Two protons and five neutrons in the 0f7/2 shell with a Gaussian force: bounds on the lowest T = 3/2 level

Two protons and five neutrons occupy one j = 7/2 orbit, a finite basis of 16 states, as in the simplest model of ⁴⁷Ti on a ⁴⁰Ca core. In MeV,
H = −2 n₀ − 0.86 n₁ − 1.14 n₂ − 1.54 n₃ − 0.11 n₄ − 2.29 n₅ + 0.96 n₆ − 4.69 n₇,
where n_J counts the pairs of angular momentum J = 0, …, 7 (isospin 1 for even J, 0 for odd). The pair energies come, scaled and rounded, from an attraction ∝ exp(−r²/μ²) in even partial waves, and a repulsion half as strong in odd ones, with μ = 2 in units of the oscillator length. Bound E, the lowest of the 111 levels with isospin T = 3/2 and any total spin I.

Bounds are rounded outwards (lower ones down, upper ones up), and the certificate's collected terms down. Gaps and percentages come from the printed numbers.

⟨H⟩ depends only on the mean n_J ≥ 0, so minimizing it under any conditions that every state obeys bounds E from below. There are 7·6/2 = 21 pairs, so E ≥ 21·(−4.69) = −98.49. Written as a sum over pairs, T² fixes Y = n₀ + n₂ + n₄ + n₆ at T(T + 1)/2 + 3·7·5/8 = 15. These sum rules give −58.14, at n₀ = 15 and n₇ = 6.

The square of the rank-k multipole operator (k = 1, …, 7) can't be negative. Recoupled into pairs, it is G_k = 7 + 2 Σ R_k(J) n_J ≥ 0, with R_k(J) = −8(−1)^J{7/2 7/2 J; 7/2 7/2 k} (a 6j symbol). The isovector one (k ≥ 1) is G′_k = 21 + 2 (Σ_(J even) − 3 Σ_(J odd)) R_k(J) n_J ≥ 0. The SO(5) quasi-spin Casimir gives n₀ = [(7 − v)(15 − v)/4 + t(t + 1) − 15/4]/8 at seniority v and reduced isospin t. State counting allows (v, t) = (1, 1/2), (3, 3/2), (3, 1/2), (5, 3/2) and (5, 1/2), with n₀ = 9/4, 3/2, 9/8, 5/8 and 1/4, so 1/4 ≤ n₀ ≤ 9/4.

Of these 16 inequalities the minimum violates nine. Each step imposes the violated one that raises the bound most. Only the closest runners-up are named, and bounds come from the unrounded minima.
1. G₇ = 7 − (12870 n₀ − 10010 n₁ + 6006 n₂ − 2730 n₃ + 910 n₄ − 210 n₅ + 30 n₆ − 2 n₇)/6435 is −23.0 there. Imposing G₇ ≥ 0 gives E ≥ −36.14, at n₂ ≈ 6.163, n₄ ≈ 8.837 and n₇ = 6. In its place, G₁ (which was −14) would give −42.97, G′₁ (which was −37) would give −44.37 and n₀ ≤ 9/4 would give −47.18.
2. G′₁ = 21 − (126 n₀ − 354 n₁ + 102 n₂ − 234 n₃ + 46 n₄ − 18 n₅ − 42 n₆ + 294 n₇)/63 is −23.4 there. Imposing G′₁ ≥ 0 gives E ≥ −31.18, at n₁ ≈ 2.74, n₂ ≈ 11.55, n₄ ≈ 3.45 and n₇ ≈ 3.26. In its place, G₆ (which was −3.0) would give −35.56, n₀ ≥ 1/4 would give −36.01 and G₁ (which was −0.097) would give −36.08.
3. G₁ = 7 − (126 n₀ + 118 n₁ + 102 n₂ + 78 n₃ + 46 n₄ + 6 n₅ − 42 n₆ − 98 n₇)/63 is −14.3 there. Imposing G₁ ≥ 0 gives E ≥ −26.94, at n₀ ≈ 4.366, n₁ ≈ 1.701, n₄ ≈ 6.342, n₆ ≈ 4.293 and n₇ ≈ 4.299. In its place, G′₇ (which was −3.1) would give −30.48.
4. Imposing n₀ ≤ 9/4 gives E ≥ −26.81, at n₀ = 9/4, n₁ ≈ 1.70, n₂ ≈ 5.20, n₄ ≈ 1.86, n₆ ≈ 5.68 and n₇ ≈ 4.30. In its place, G₃ (which was −0.89) would give −26.83.
5. G₃ = 7 − (462 n₀ + 286 n₁ + 22 n₂ − 186 n₃ − 202 n₄ + 6 n₅ + 238 n₆ − 98 n₇)/231 is −2.50 there. Imposing G₃ ≥ 0 gives E ≥ −26.56, at n₀ = 9/4, n₁ = 69/56, n₂ ≈ 4.52, n₃ ≈ 0.576, n₄ ≈ 2.99, n₆ ≈ 5.24 and n₇ ≈ 4.19.
Now all 16 hold. For a certificate, subtract the conditions with rounded multipliers, collect terms, and give all 21 pairs the lowest coefficient:
H ≥ H − 0.1769 G₇ − 0.4939 G′₁ − 0.395 G₁ − 0.1368 (9/4 − n₀) − 0.1028 G₃ − 3.517 (Y − 15)
≥ 37.3524 − 3.0430 n₀ − 3.0434 n₁ − 3.0430 n₂ − 3.0433 n₃ − 3.0429 n₄ − 2.3966 n₅ − 3.0429 n₆ − 3.0433 n₇
≥ 37.3524 − 21·3.0434 ≥ −26.56.
Leaving out one group at a time, the linear program falls to −35.37 without the G′_k, to −34.89 without the odd-rank G_k and to −26.63 without seniority, and can spare the even-rank G_k.

Trial states in this sector bound E from above. The one of seniority 1, with n_J ≈ 2.25, 0.50, 2.36, 1.17, 4.25, 1.83, 6.14, 2.50, gives E ≤ −19.91. The best T = 3/2 vector in 133 determinants (30 ms), with n_J ≈ 1.28, 0.80, 4.21, 1.23, 3.77, 0.79, 5.74, 3.18, gives E ≤ −21.58. The best vector's excess of 4.98 MeV over −26.56 comes from the certificate's terms (multiplier times value in the unrounded state), led by 0.4939·7.11 for G′₁ (71%), 0.6468·0.793 for n₅ (10%), 0.1769·1.74 for G₇ (6%), 0.1028·2.75 for G₃ (6%) and 0.395·0.556 for G₁ (4%).

For O of the form a†a†a† (T1) or a†a†a (T2), the three-body terms of O†O + OO† ≥ 0 cancel, which leaves 37 matrix conditions on the n_J, of size ≤ 8. Step 5 violates 16, above all T2 at rank 9/2 and isospin 1/2. That one implies −52 n₀ + 134 n₁ − 30 n₂ + 146 n₃ − 3 n₄ + 70 n₅ + 25 n₆ − 62 n₇ ≥ 0, where step 5 has −141, and this cut alone gives −24.88. With all 37, a minimum (uncertified) has n_J ≈ 1.80, 0.87, 4.22, 1.26, 3.46, 0.33, 5.53, 3.53.
conditions | E ≥ | gap | time
sum rules | −58.14 | 670% | <1 ms
linear program | −26.56 | 91% | 2 ms
+ T1 | −25.85 | 78% | 30 ms
+ T2 | −23.51 | 35% | 70 ms
Gaps to the upper bound are shares of the 5.46 MeV of binding below −16.12, the mean energy of all T = 3/2 states. So −23.51 ≤ E ≤ −21.58 MeV, with the lower bound from the T2 row, whose own certificate isn't printed.

At fixed I, Σ J(J + 1) n_J is fixed too, and each spin gets its own two lower bounds and upper bound. Here are eight of them.
I | levels | linear program | + T1, T2 | E ≤
1/2 | 4 | −26.38 | −23.35 | −20.50
3/2 | 9 | −26.36 | −23.48 | −21.44
5/2 | 11 | −26.23 | −23.45 | −21.58
7/2 | 13 | −26.16 | −23.31 | −21.42
9/2 | 14 | −25.83 | −23.08 | −20.89
11/2 | 14 | −25.56 | −22.79 | −20.74
13/2 | 12 | −25.18 | −22.44 | −19.71
15/2 | 11 | −24.85 | −22.03 | −19.74
The lowest T = 3/2 level lies at or below −21.58. Run on all 14 possible spins, listed or not, the linear program leaves I ≤ 23/2 for it, the least bound among the rest being −21.43 at I = 25/2. Adding T1 and T2 leaves I ≤ 15/2, the least bound among the rest being −21.57 at I = 17/2. The least of all the spins' bounds, at I = 3/2, sharpens the result to E ≥ −23.48 MeV.